Where the heavier nuclei go in He₂H₃⁶⁺ as a piece of the face-centred cubic lattice

Sites 1–5 are fixed at (0,1,1), (1,1,0), (2,0,0), (3,0,1) and (4,1,1), in units of 0.7/√2. Arrangement I has He on 1 and 2; II has He on 1 and 3; III has He on 1 and 4; IV has He on 1 and 5; V has He on 2 and 3; VI has He on 2 and 4. The other sites hold protons. An electron in ℝ³ has H = −½Δ − Σ Zᵢ/rᵢ in atomic units, Zᵢ being the 5 charges and rᵢ its distances to them. How do I, II, III, IV, V and VI rank by the ground energy E, and by E + U with the nuclear repulsion U?

Bounds are rounded outwards (lower ones down, upper ones up). Differences and the percentage come from the printed bounds.

First, each one's point group, its repulsion, and the upper bound from an atomic orbital exp(−Zᵢrᵢ) on the best site:
I (C₁): U = 8/0.7 + 5/√1.47 + 4/√2.45 + 2/√3.92 is in [19.1181, 19.1182]. Site 2 feels the potential 3/0.7 + 1/1.21 + 1/1.57 ≈ 5.75, and gives E ≤ −7.09.
II (C₁): U = 7/0.7 + 7/√1.47 + 3/√2.45 + 2/√3.92 is in [18.7002, 18.7003]. Site 3 feels the potential 2/0.7 + 3/1.21 ≈ 5.34, and gives E ≤ −6.84.
III (C₁): U = 7/0.7 + 5/√1.47 + 5/√2.45 + 2/√3.92 is in [18.3284, 18.3285]. Site 4 feels the potential 2/0.7 + 1/1.21 + 2/1.57 ≈ 4.96, and gives E ≤ −6.51.
IV (C₂): U = 6/0.7 + 5/√1.47 + 4/√2.45 + 4/√3.92 is in [17.2711, 17.2712]. Site 1 feels the potential 1/0.7 + 1/1.21 + 1/1.57 + 2/1.98 ≈ 3.90, and gives E ≤ −5.66.
V (C₁): U = 9/0.7 + 6/√1.47 + 3/√2.45 + 1/√3.92 is in [20.2275, 20.2276]. Site 3 feels the potential 3/0.7 + 2/1.21 ≈ 5.94, and gives E ≤ −7.26.
VI (C₂): U = 8/0.7 + 6/√1.47 + 4/√2.45 + 1/√3.92 is in [19.4378, 19.4379]. Site 2 feels the potential 2/0.7 + 2/1.21 + 1/1.57 ≈ 5.15, and gives E ≤ −6.67.

By Lieb's monotonicity theorem, E can't fall if none of the 10 distances shrinks. No matching of equal nuclei does that for any two of I, II, III, IV, V and VI.

Write E = −k²/2. Relative to −½Δ + k²/2, each k/rᵢ has the eigenvalue 1/n on the nth shell of Sturmians (hydrogen orbitals with exponent k) about its site. Raising these to 1/(N+1) past shell N can only strengthen the attraction, and dropping them only weaken it, so finite matrices enclose E (Birman–Schwinger). The table has these enclosures, and how many of the 15 pairs they order.
N | I | II | III | IV | V | VI | by E | by E+U | time
2 | [−8.58, −6.09] | [−8.13, −5.80] | [−7.92, −5.51] | [−7.59, −5.10] | [−8.76, −6.46] | [−8.23, −5.96] | 0 | 0 | 0.2 s
4 | [−7.86, −7.43] | [−7.54, −7.25] | [−7.24, −6.92] | [−6.79, −6.46] | [−8.21, −7.90] | [−7.66, −7.38] | 12 | 11 | 0.2 s
6 | [−7.79, −7.67] | [−7.481, −7.407] | [−7.169, −7.085] | [−6.715, −6.630] | [−8.153, −8.071] | [−7.606, −7.530] | 15 | 14 | 0.8 s
9 | [−7.758, −7.725] | [−7.465, −7.440] | [−7.151, −7.125] | [−6.696, −6.670] | [−8.135, −8.109] | [−7.589, −7.565] | 15 | 15 | 8.1 s

With the best bounds above, the differences in E are I − V in [0.351, 0.410], VI − I in [0.136, 0.193], II − VI in [0.100, 0.149], III − II in [0.289, 0.340] and IV − III in [0.429, 0.481]. So V < I < VI < II < III < IV. The widest enclosure is 2.3% of the least difference between V and IV, 1.413. Despite a smaller U, I binds the electron better than VI. The single orbitals wrongly put II below VI. The differences in E + U are III − IV in [0.576, 0.629], II − III in [0.031, 0.083], I − II in [0.099, 0.158], VI − I in [0.455, 0.513] and V − VI in [0.219, 0.270]. So IV < III < II < I < VI < V.